Heat-bath dynamics of the ferromagnetic Ising chain in a field

Each site of an infinite chain has a spin + or −. A configuration's weight has a factor 9 for each pair of equal neighbours and 3/2 for each + spin. At rate 1 each site is redrawn given all the others. Bound the generator's gap Δ in equilibrium.

All bounds are rounded outwards (lower ones down, upper ones up). The percentage width comes from the printed bounds.

Minus the generator is H = Σhᵢ, with projectors hᵢ = 1 − (conditional average over site i). In each context, with a dot for that site, the odds of +:− are
243:2 in +·+
3:2 in +·− −·+
1:54 in −·−

Path coupling gives Δ ≥ κ if a one-site difference between two copies always heals faster, by κ, than it spreads. It spreads to a neighbour at the difference of that neighbour's two flip rates. The worst contexts, one for each net rate:
context | healing rate | spreading rates at offsets −1,1 | net
++·++ | 1 | 96/245, 96/245 | 53/245
++·+− | 1 | 96/245, 32/55 | 71/2695
−+·+− | 1 | 32/55, 32/55 | −9/55
So it fails.

H² is H plus anticommutators, and only nearby ones can be negative. They obey {hᵢ,hⱼ} ≥ −c(hᵢ + hⱼ), with c the largest canonical correlation below 1 between the two sites, given the rest. The leading cases, one for each nonzero value:
context | joint weights | c²
+··+ | [[729,6], [6,4]] | 2880²/(735·10·735·10) = 9216/60025
+··− | [[243,162], [2,108]] | 25920²/(405·110·245·270) = 3072/13475
−··− | [[3,2], [2,108]] | 320²/(5·110·5·110) = 1024/3025
So c ≤ 32/55: H² ≥ (1 − 2c)H has coefficient −9/55 and fails.

The transfer matrix on +, − is [[27,2], [3,18]]/2. From 2x² − 45x + 240 = 0 its top eigenvalue is (45 + √105)/4, with left vector (1, 0.2078) and right (1, 0.3117). Unrounded, these give P(++) = 0.918, P(+−) = 0.0212, P(−+) = 0.0212, P(−−) = 0.0396.

Upper bounds. A test function Σₓe^(ikx)uₓ gives Δ ≤ f/S, its Dirichlet form over its variance, per site. Below, [w] is 1 where the string w occurs and 0 elsewhere. For u = spin at k = 0, f sums probability × rate × |change|² over one direction of each move that contributes: +(−→+)+ 0.00738468 × 243/245 × 4; +(−→+)− 0.0138125 × 3/5 × 4; −(−→+)+ 0.0138125 × 3/5 × 4; −(−→+)− 0.0258353 × 1/55 × 4. S is the Fourier sum of the covariances at all distances, and both come from unrounded values. The best few distinct bounds from each length of string, with k the best multiple of π/2 or π/3 for each u:
u | mean | covariance at distance 0, 1, … | k | S | f | Δ ≤
spin | 0.878 | 0.229, 0.144, 0.0904 | 0 | 1.0038 | 0.097477 | 0.0972
[++] | 0.918 | 0.0753, 0.0546, 0.0343 | 0 | 0.370 | 0.0459 | 0.125
[−−] | 0.0396 | 0.0381, 0.0243, 0.0153 | 0 | 0.169 | 0.0185 | 0.110
[+++] | 0.897 | 0.0922, 0.0719, 0.0522 | 0 | 0.517 | 0.0805 | 0.156
[−−−] | 0.0258 | 0.0252, 0.0162, 0.0103 | 0 | 0.113 | 0.0135 | 0.120
[−−−−] | 0.0168 | 0.0166, 0.0107, 0.00686, 0.00437 | 0 | 0.0752 | 0.00993 | 0.133
Optimizing u on 2, 3, 4, 7, 9 sites (2, 4, 8, 64, 256 parameters, 0.4 s) gives Δ ≤ 0.0942, 0.0902, 0.0875, 0.0837, 0.0827 at k = 0.

Lower bounds. Let εₘ be the least nonzero level of m consecutive terms with the worst fixed boundary. Terms more than 1 apart commute, so their products are ≥ 0, and ‖h‖ ≤ 1. Squaring the block and adding its translates, as Knabe did, then gives Δ ≥ (mεₘ − 1)/(m − 1), which no length below makes positive. A semidefinite program also finds a γ for which H² − γH splits into positive m-term pieces and positive distant products, so Δ ≥ γ.
m | largest matrix | εₘ ≥ | that boundary | unknowns in the program | γ | seconds
2 | 4 | 23/55 | −…− | 4 | fails (≈ −0.027) | <0.01
3 | 8 | 0.2203 | −…− | 24 | fails (≈ −0.0012) | <0.01
4 | 16 | 0.1361 | −…− | 112 | 0.0152 | 0.03
5 | 32 | 0.0950 | −…− | 480 | 0.0275 | 0.09
6 | 64 | 0.0733 | −…− | 1984 | 0.0377 | 2
7 | 128 | 0.0614 | −…− | 8064 | 0.0464 | 80
8 | 256 | 0.0549 | −…− | – | not run | 0.1

So 0.0464 ≤ Δ ≤ 0.0827, a width of 44% of the upper bound.